A wire network of eight cells at flux 1/3 per square

· 1 2 · · ·
3 4 5 6 · ·
3 3 5 6 7 8

Equal digits mark the unit squares of one cell, and thin wires follow the cells' outlines. With f = 1/3 flux quanta per square, bound the lowest eigenvalue λ of (−i d/ds − a)², where a is the vector potential along a wire and junctions are Kirchhoff. In a superconductor, λ sets the Little–Parks shift of Tc.

Bounds are rounded outwards (lower ones down, upper ones up). Percentages come from the printed bounds.

From the picture's lower left corner, the junctions are at A(2, 3), B(1, 2), C(2, 2), D(3, 2), E(2, 1), F(4, 1), G(5, 1), H(2, 0), I(3, 0), J(4, 0), K(5, 0). A ring of length P whose flux is δ from an integer costs at least (2πδ/P)². Share out each wire's kinetic energy among rings:

cells enclosed | wires | P | flux | level | share | share×level ≥
1 | AB AC BC | 4 | 1/3 | π²/36 | 1/6 | 0.0456
2 | AC AD CD | 4 | 1/3 | π²/36 | 1/6 | 0.0456
4 | BC BE CE | 4 | 1/3 | π²/36 | 1/6 | 0.0456
5 | CD CE DI EH HI | 6 | 2/3 | π²/81 | 1/6 | 0.0203
6 | DF DI FJ IJ | 6 | 2/3 | π²/81 | 1/3 | 0.0406
7 | FG FJ GK JK | 4 | 1/3 | π²/36 | 1/6 | 0.0456
8 | GK GK′ | 4 | 1/3 | π²/36 | 1/6 | 0.0456
3, 4 | BC BH CE EH | 8 | 4/3 | π²/144 | 1/2 | 0.0342
5, 6 | CD CE DF EH FJ HI IJ | 8 | 4/3 | π²/144 | 1/6 | 0.0114
7, 8 | FG FJ GK′ JK | 6 | 2/3 | π²/81 | 1/6 | 0.0203
1, 2, 4, 5 | AB AD BE DI EH HI | 10 | 5/3 | π²/225 | 1/6 | 0.0073
3, 4, 5, 6 | BC BH CD DF FJ HI IJ | 12 | 8/3 | π²/324 | 1/6 | 0.0050
1, 2, 3, 4, 5 | AB AD BH DI HI | 12 | 8/3 | π²/324 | 1/3 | 0.0101

No wire's shares may exceed 1 in all, and each wire collects share×level from every ring through it. The phase θ is for later.

wire | cells beside it | ℓ | θ = 2πf∫x dy | share used | cost per probability
AB | 1 | 2 | −2π/3 | 2/3 | 0.0456 + 0.0073 + 0.0101 = 0.0630
AC | 1, 2 | 1 | −4π/3 | 1/3 | 0.0456 + 0.0456 = 0.0912
AD | 2 | 2 | −2π | 2/3 | 0.0456 + 0.0073 + 0.0101 = 0.0630
BC | 1, 4 | 1 | 0 | 1 | 0.0456 + 0.0456 + 0.0342 + 0.0050 = 0.1304
BE | 3, 4 | 2 | −2π/3 | 1/3 | 0.0456 + 0.0073 = 0.0529
BH | 3 | 5 | 0 | 1 | 0.0342 + 0.0050 + 0.0101 = 0.0493
CD | 2, 5 | 1 | 0 | 2/3 | 0.0456 + 0.0203 + 0.0114 + 0.0050 = 0.0823
CE | 4, 5 | 1 | −4π/3 | 1 | 0.0456 + 0.0203 + 0.0342 + 0.0114 = 0.1115
DF | 6 | 2 | −8π/3 | 2/3 | 0.0406 + 0.0114 + 0.0050 = 0.0570
DI | 5, 6 | 2 | −4π | 1 | 0.0203 + 0.0406 + 0.0073 + 0.0101 = 0.0783
EH | 3, 5 | 1 | −4π/3 | 1 | 0.0203 + 0.0342 + 0.0114 + 0.0073 = 0.0732
FG | 7 | 1 | 0 | 1/3 | 0.0456 + 0.0203 = 0.0659
FJ | 6, 7 | 1 | −8π/3 | 1 | 0.0406 + 0.0456 + 0.0114 + 0.0203 + 0.0050 = 0.1229
GK | 7, 8 | 1 | −10π/3 | 1/3 | 0.0456 + 0.0456 = 0.0912
GK′ | 8 | 3 | −4π | 1/3 | 0.0456 + 0.0203 = 0.0659
HI | 5 | 1 | 0 | 1 | 0.0203 + 0.0114 + 0.0073 + 0.0050 + 0.0101 = 0.0541
IJ | 6 | 1 | 0 | 2/3 | 0.0406 + 0.0114 + 0.0050 = 0.0570
JK | 7 | 1 | 0 | 1/3 | 0.0456 + 0.0203 = 0.0659

The cheapest wire bounds the whole, so λ ≥ 0.0493, set by BH. From above, London's trial state has constant modulus. If its phase winds (0, 0, 1, 0, 1, 1, 0, 0) times around the cells, its loop currents 2πj obey Kirchhoff's equations, with lengths as resistances and winding − flux as the source:

4j₁ − j₂ − j₄ = −1/3
−j₁ + 4j₂ − j₅ = −1/3
8j₃ − 2j₄ − j₅ = 1 − 1
−j₁ − 2j₃ + 4j₄ − j₅ = −1/3
−j₂ − j₃ − j₄ + 6j₅ − 2j₆ = 1 − 2/3
−2j₅ + 6j₆ − j₇ = 1 − 2/3
−j₆ + 4j₇ − j₈ = −1/3
−j₇ + 4j₈ = −1/3

Thus j ≈ (−0.14301, −0.11230, −0.02821, −0.12640, 0.02715, 0.04823, −0.09825, −0.10790), and Σj×(right side) ≈ 0.2211. Times 4π², over the total length 29, this gives λ ≤ 0.3010. The windings (1, 0, 1, 0, 1, 1, 0, 0) give the next-lowest value, 0.3142.

Solving on each wire gives an exact count. The levels below k² number Σ⌊kℓ/π⌋ plus the negative pivots of the Hermitian matrix with diagonal Σ cot kℓ and off-diagonals −Σexp(iθ)/sin kℓ.

Here every kℓ is below π, so only the pivots count.

k | pivots, A to K | count
0.4043 | 4.25, 3.31, 6.30, 4.08, 4.31, 5.14, 3.79, 1.77, 1.27, 1.43, 0.044 | 0
0.4044 | 4.25, 3.31, 6.30, 4.07, 4.31, 5.14, 3.79, 1.77, 1.26, 1.42, −0.0062 | 1

The count gives 0.163458 ≤ λ ≤ 0.163540. The rings reach 30% of that upper bound, and London's exceeds it by 84%.

The three methods at this and other fields:

flux f | rings' bound, best shares | λ | London's bound | windings
1/16 | 0.0204 | 0.0459 to 0.0460 | 0.0485 | (0, 0, 0, 0, 0, 0, 0, 0)
1/8 | 0.0611 | 0.113 to 0.114 | 0.147 | (0, 0, 1, 0, 0, 0, 0, 0)
3/16 | 0.0947 | 0.157 to 0.158 | 0.199 | (0, 0, 1, 0, 0, 1, 0, 0)
1/4 | 0.0790 | 0.156 to 0.157 | 0.242 | (0, 0, 1, 0, 1, 0, 0, 0)
1/3 | 0.0519 | 0.163458 to 0.163540 | 0.301 | (0, 0, 1, 0, 1, 1, 0, 0)
3/8 | 0.0850 | 0.167 to 0.168 | 0.318 | (1, 0, 1, 0, 1, 1, 0, 0)
1/2 | 0.102 | 0.173 to 0.174 | 0.354 | (0, 1, 1, 1, 1, 1, 0, 1)